Density-matrix bounds for azete (C₃H₃N) as the C2–N bond stretches, (8e, 8o)

The model geometry is planar Cs, with these bond lengths in Å: C1–C2 1.33; C1–C3 1.53; C2–N 1.53; C3–N 1.27; C1–H1 1.07; C2–H2 1.07; C3–H3 1.08. Angles: C3–C1–C2 86°, H1–C1–C2 137°, H2–C2–C1 140°, H3–C3–C1 136°. From there C2–N is set to r = 1.4, 1.53, 1.7, 1.8, 2, 2.2 and 2.4 Å, with the other exactly given coordinates fixed. At each point H is the Coulomb Hamiltonian of 8 electrons in the 8 natural orbitals of a ¹A′ CASSCF/cc-pVDZ solution, with 10 inner orbitals (10 a′) kept full. This finite model is defined by its integrals in double precision, and its lower bounds say nothing about the continuum.

Orbitals at 1.53 Å (Cs labels; main atomic weights):
1 (a′): σ(C2–H2); H2 1s 43%, C2 2p 35%
2 (a′): σ(C2–N); N 2p 52%, C2 2p 34%
3 (a″): π(C–C, C–N); N 2p 27%, C3 2p 26%, C2 2p 24%
4 (a″): mixed π; C1 2p 28%, N 2p 27%, C2 2p 25%
5 (a″): mixed π; C2 2p 29%, C3 2p 27%, C1 2p 24%
6 (a″): π*(C–C, C–N); C3 2p 27%, N 2p 25%, C1 2p 25%
7 (a′): σ*(C2–N); N 2p 34%, C2 2p 34%, C2 2s 18%
8 (a′): σ*(C2–H2); H2 1s 51%, C2 2p 31%

E(r) is H's lowest singlet eigenvalue, in millihartree (mEh) from −169.654 hartree. The correlation energy will mean its depth below the restricted Hartree–Fock solution of H that is reached from Φ, the closed-shell determinant of these orbitals with most weight in that state. How do the lower bounds hold up along this path, and do MP2 or coupled cluster fall below them?

Energy bounds are rounded outwards (lower ones down, upper ones up), and MP2, CCSD and CCSD(T) energies towards E. The bounds' gaps, and the percentages that follow, come from the printed numbers.

⟨H⟩ is linear in the one- and two-electron density matrices (the moments), so its minimum under conditions that every state obeys is a lower bound, here certified in interval arithmetic. The minimizing moments are called the optimum. With annihilators a, occupations n = a†a and their total N, ⟨B†B⟩ ≥ 0 for any linear combination B of monomials aa (D), a†a† (Q) or a†a (G). For aaa (T1) or a†aa (T2), the three-electron terms cancel in ⟨B†B + BB†⟩ ≥ 0. The moments are spin-invariant, and obey the sum rules ⟨X(N − 8)⟩ = ⟨XS_z⟩ = 0 for X = 1 or a†a.

Full CI gives the trial state Ψ (¹A′), which is numerically exact, so the gaps below are the lower bounds' own slack.
r | natural occupations | weight of Φ | correlation energy | E ≤
1.4 Å | 1.98 1.98 1.92 1.80 0.20 0.08 0.02 0.02 | 0.85 | 122 | −105.744
1.53 Å | 1.98 1.96 1.93 1.85 0.14 0.08 0.04 0.02 | 0.87 | 124 | −124.812
1.7 Å | 1.98 1.94 1.93 1.88 0.12 0.08 0.06 0.02 | 0.87 | 132 | −122.587
1.8 Å | 1.98 1.93 1.91 1.88 0.11 0.09 0.07 0.02 | 0.86 | 138 | −113.318
2 Å | 1.98 1.93 1.88 1.84 0.16 0.11 0.07 0.02 | 0.83 | 154 | −85.099
2.2 Å | 1.98 1.93 1.88 1.72 0.29 0.12 0.07 0.02 | 0.77 | 175 | −48.879
2.4 Å | 1.98 1.93 1.88 1.47 0.53 0.12 0.08 0.02 | 0.66 | 203 | −7.551

Lower bounds, with each gap as a share of the correlation energy:
r | DQ | DQG | DQG+T1 | DQG+T1+T2
1.4 Å | −641 (439%) | −119.52 (11%) | −110.18 (3.6%) | −106.144 (0.33%)
1.53 Å | −805 (549%) | −137.85 (11%) | −129.06 (3.4%) | −125.314 (0.40%)
1.7 Å | −976 (647%) | −136.21 (10%) | −127.37 (3.6%) | −123.395 (0.61%)
1.8 Å | −1041 (672%) | −127.92 (11%) | −118.70 (3.9%) | −114.356 (0.75%)
2 Å | −1158 (697%) | −102.18 (11%) | −91.71 (4.3%) | −86.567 (0.95%)
2.2 Å | −1255 (689%) | −67.76 (11%) | −55.99 (4.1%) | −50.449 (0.90%)
2.4 Å | −1303 (638%) | −25.11 (8.6%) | −13.16 (2.8%) | −8.683 (0.56%)
mean seconds | 0.1 | 0.2 | 0.5 | 4.0

Next is the DQG optimum, uncertified. An eigenvalue is the least value of a condition's mean square over B with coefficients of norm 1 (– if above −10⁻⁵).
r | DQG gap | largest difference from Ψ's occupations | T1 eigenvalue | T2 eigenvalue | gap closed by T1
1.4 Å | 13.776 | 0.044 | −0.0087 | −0.012 | 68%
1.53 Å | 13.038 | 0.034 | −0.0089 | −0.013 | 67%
1.7 Å | 13.623 | 0.025 | −0.010 | −0.016 | 65%
1.8 Å | 14.602 | 0.023 | −0.012 | −0.019 | 63%
2 Å | 17.081 | 0.023 | −0.015 | −0.024 | 61%
2.2 Å | 18.881 | 0.026 | −0.020 | −0.032 | 62%
2.4 Å | 17.559 | 0.048 | −0.022 | −0.042 | 68%

At 1.53 Å, Ψ has the leading weights |22220000⟩ 0.868, |22111100⟩ 0.040, |22202000⟩ 0.036 (digits are occupations of that point's natural orbitals, in order). The DQG optimum violates T1, for example on orbitals 3 [π(C–C, C–N)], 4 [mixed π] and 6 [π*(C–C, C–N)]. For B = a₆↑a₄↑a₃↑ (braces are anticommutators), {B†, B} = n₃↑n₄↑n₆↑ + (1−n₃↑)(1−n₄↑)(1−n₆↑) = 1 − n₃↑ − n₄↑ − n₆↑ + n₃↑n₄↑ + n₃↑n₆↑ + n₄↑n₆↑ has the mean 0.001 in Ψ, but −0.005 in that optimum. Alone, this inequality gives E ≥ −137.36, closing 3.8% of the gap.

That optimum also violates T2, for example on orbitals 3 [π(C–C, C–N)], 4, 5 [mixed π] and 6 [π*(C–C, C–N)]. Take B₁ = a†₅↓a₆↑a₃↑ and B₂ = a†₃↓a₄↑a₃↑.
rounded mean of | Ψ | DQG
{B₁†, B₁} = n₃↑(1−n₅↓)n₆↑ + (1−n₃↑)n₅↓(1−n₆↑) = n₅↓ − n₃↑n₅↓ + n₃↑n₆↑ − n₅↓n₆↑ | 0.020 | 0.014
{B₂†, B₂} = n₃↑(1−n₃↓)n₄↑ + (1−n₃↑)n₃↓(1−n₄↑) | 0.003 | 0.000
{B₁†, B₂} = [n₃↑ + (1−n₃↑)]a†₃↓a†₆↑a₅↓a₄↑ = a†₃↓a†₆↑a₅↓a₄↑ | −0.005 | −0.009
In the last column B₂ has a mean square of about zero, which by Cauchy–Schwarz leaves no room for such a cross term. For B = B₁ + 2B₂, ⟨B†B + BB†⟩ = 0.014 + 4×0.000 − 4×0.009 = −0.022, against 0.012 in Ψ. Alone, this 2×2 block gives E ≥ −137.70, closing 1.2% of the gap.

At 2.2 Å, where the DQG gap is largest in mEh, Ψ has the leading weights |22220000⟩ 0.772, |22202000⟩ 0.113, |21120110⟩ 0.028. The DQG optimum violates T2, for example on orbitals 3 [mixed π], 4 [σ(C2–N)], 5 [σ*(C2–N)] and 6 [mixed π]. Take B₁ = a†₃↓a₆↑a₄↑ and B₂ = a†₄↓a₅↑a₄↑.
rounded mean of | Ψ | DQG
{B₁†, B₁} = (1−n₃↓)n₄↑n₆↑ + n₃↓(1−n₄↑)(1−n₆↑) = n₃↓ − n₃↓n₄↑ − n₃↓n₆↑ + n₄↑n₆↑ | 0.145 | 0.125
{B₂†, B₂} = n₄↑(1−n₄↓)n₅↑ + (1−n₄↑)n₄↓(1−n₅↑) | 0.011 | 0.004
{B₁†, B₂} = −[n₄↑ + (1−n₄↑)]a†₄↓a†₆↑a₅↑a₃↓ = −a†₄↓a†₆↑a₅↑a₃↓ | 0.033 | 0.041
In the last column the cross term's size exceeds the Cauchy–Schwarz limit √(0.125×0.004) = 0.022. For B = B₁ − 3B₂, ⟨B†B + BB†⟩ = 0.125 + 9×0.004 − 6×0.041 = −0.085, against 0.046 in Ψ. Alone, this 2×2 block gives E ≥ −67.43, closing 1.7% of the gap.

That optimum also violates T1, for example on orbitals 2 [π(C–C, C–N)], 3 [mixed π] and 7 [π*(C–C, C–N)]. Take B₁ = a₇↑a₃↓a₃↑ and B₂ = a₇↑a₂↓a₂↑.
rounded mean of | Ψ | DQG
{B₁†, B₁} = n₃↑n₃↓n₇↑ + (1−n₃↑)(1−n₃↓)(1−n₇↑) = 1 − n₃↑ − n₃↓ − n₇↑ + n₃↑n₃↓ + n₃↑n₇↑ + n₃↓n₇↑ | 0.028 | 0.019
{B₂†, B₂} = n₂↑n₂↓n₇↑ + (1−n₂↑)(1−n₂↓)(1−n₇↑) | 0.017 | 0.012
{B₁†, B₂} = [n₇↑ + (1−n₇↑)]a†₃↑a†₃↓a₂↓a₂↑ = a†₃↑a†₃↓a₂↓a₂↑ | 0.018 | 0.023
In the last column the cross term's size exceeds the Cauchy–Schwarz limit √(0.019×0.012) = 0.015. For B = B₁ − B₂, ⟨B†B + BB†⟩ = 0.019 + 0.012 − 2×0.023 = −0.015, against 0.009 in Ψ. Alone, this 2×2 block gives E ≥ −67.53, closing 1.2% of the gap.

At 2.4 Å, Ψ has the leading weights |22220000⟩ 0.657, |22202000⟩ 0.223, |21120110⟩ 0.024. The DQG optimum violates T2, for example on orbitals 3 [mixed π], 4 [σ(C2–N)], 5 [σ*(C2–N)] and 6 [mixed π]. Take B₁ = a†₃↓a₆↓a₄↑ and B₂ = a†₄↓a₅↓a₄↑.
rounded mean of | Ψ | DQG
{B₁†, B₁} = (1−n₃↓)n₄↑n₆↓ + n₃↓(1−n₄↑)(1−n₆↓) = n₃↓ − n₃↓n₄↑ − n₃↓n₆↓ + n₄↑n₆↓ | 0.254 | 0.217
{B₂†, B₂} = n₄↑(1−n₄↓)n₅↓ + (1−n₄↑)n₄↓(1−n₅↓) | 0.014 | 0.015
{B₁†, B₂} = −[n₄↑ + (1−n₄↑)]a†₄↓a†₆↓a₅↓a₃↓ = −a†₄↓a†₆↓a₅↓a₃↓ | 0.046 | 0.071
In the last column the cross term's size exceeds the Cauchy–Schwarz limit √(0.217×0.015) = 0.057. For B = B₁ − 3B₂, ⟨B†B + BB†⟩ = 0.217 + 9×0.015 − 6×0.071 = −0.074, against 0.104 in Ψ. Alone, this 2×2 block, the better of two tried, gives E ≥ −24.90, closing 1.2% of the gap.

MP2, CCSD (iterated from the CISD amplitudes) and CCSD(T) are floating-point values for the same H, on the restricted Hartree–Fock solution that Φ relaxes to. A value below a lower bound is marked with the first rung that shows it. Unmarked values lie above E.
r | HOMO–LUMO gap (hartree) | MP2 | CCSD | CCSD(T)
1.4 Å | 0.41 | −60.2 | −104.91 | −105.630
1.53 Å | 0.46 | −81.5 | −123.96 | −124.54
1.7 Å | 0.50 | −79.4 | −121.38 | −122.06
1.8 Å | 0.51 | −69.4 | −111.79 | −112.59
2 Å | 0.53 | −37.7 | −82.8 | −83.90
2.2 Å | 0.45 | 6.4 | −45.4 | −47.54
2.4 Å | 0.34 | 70.2 | −1.7 | −11.2 < DQG+T1+T2
CCSD(T) is below this H's exact energy at 2.4 Å, by at least −8.683 − (−11.2) = 2.517 mEh (1.2% of the correlation energy).

One point's lower bound and another's upper bound enclose E(2.4 Å) − E(1.53 Å), which the trial energies put at 117.261.
conditions | at least | at most | width over that
DQG | −25.11 − (−124.812) = 99.702 | −7.551 − (−137.85) = 130.299 | 26%
DQG+T1 | −13.16 − (−124.812) = 111.652 | −7.551 − (−129.06) = 121.509 | 8.4%
DQG+T1+T2 | −8.683 − (−124.812) = 116.129 | −7.551 − (−125.314) = 117.763 | 1.4%
DQG+T1+T2 proves that 1.53 Å is the lowest of these points in this orbital space, whereas DQG+T1 cannot rule out 1.7 Å.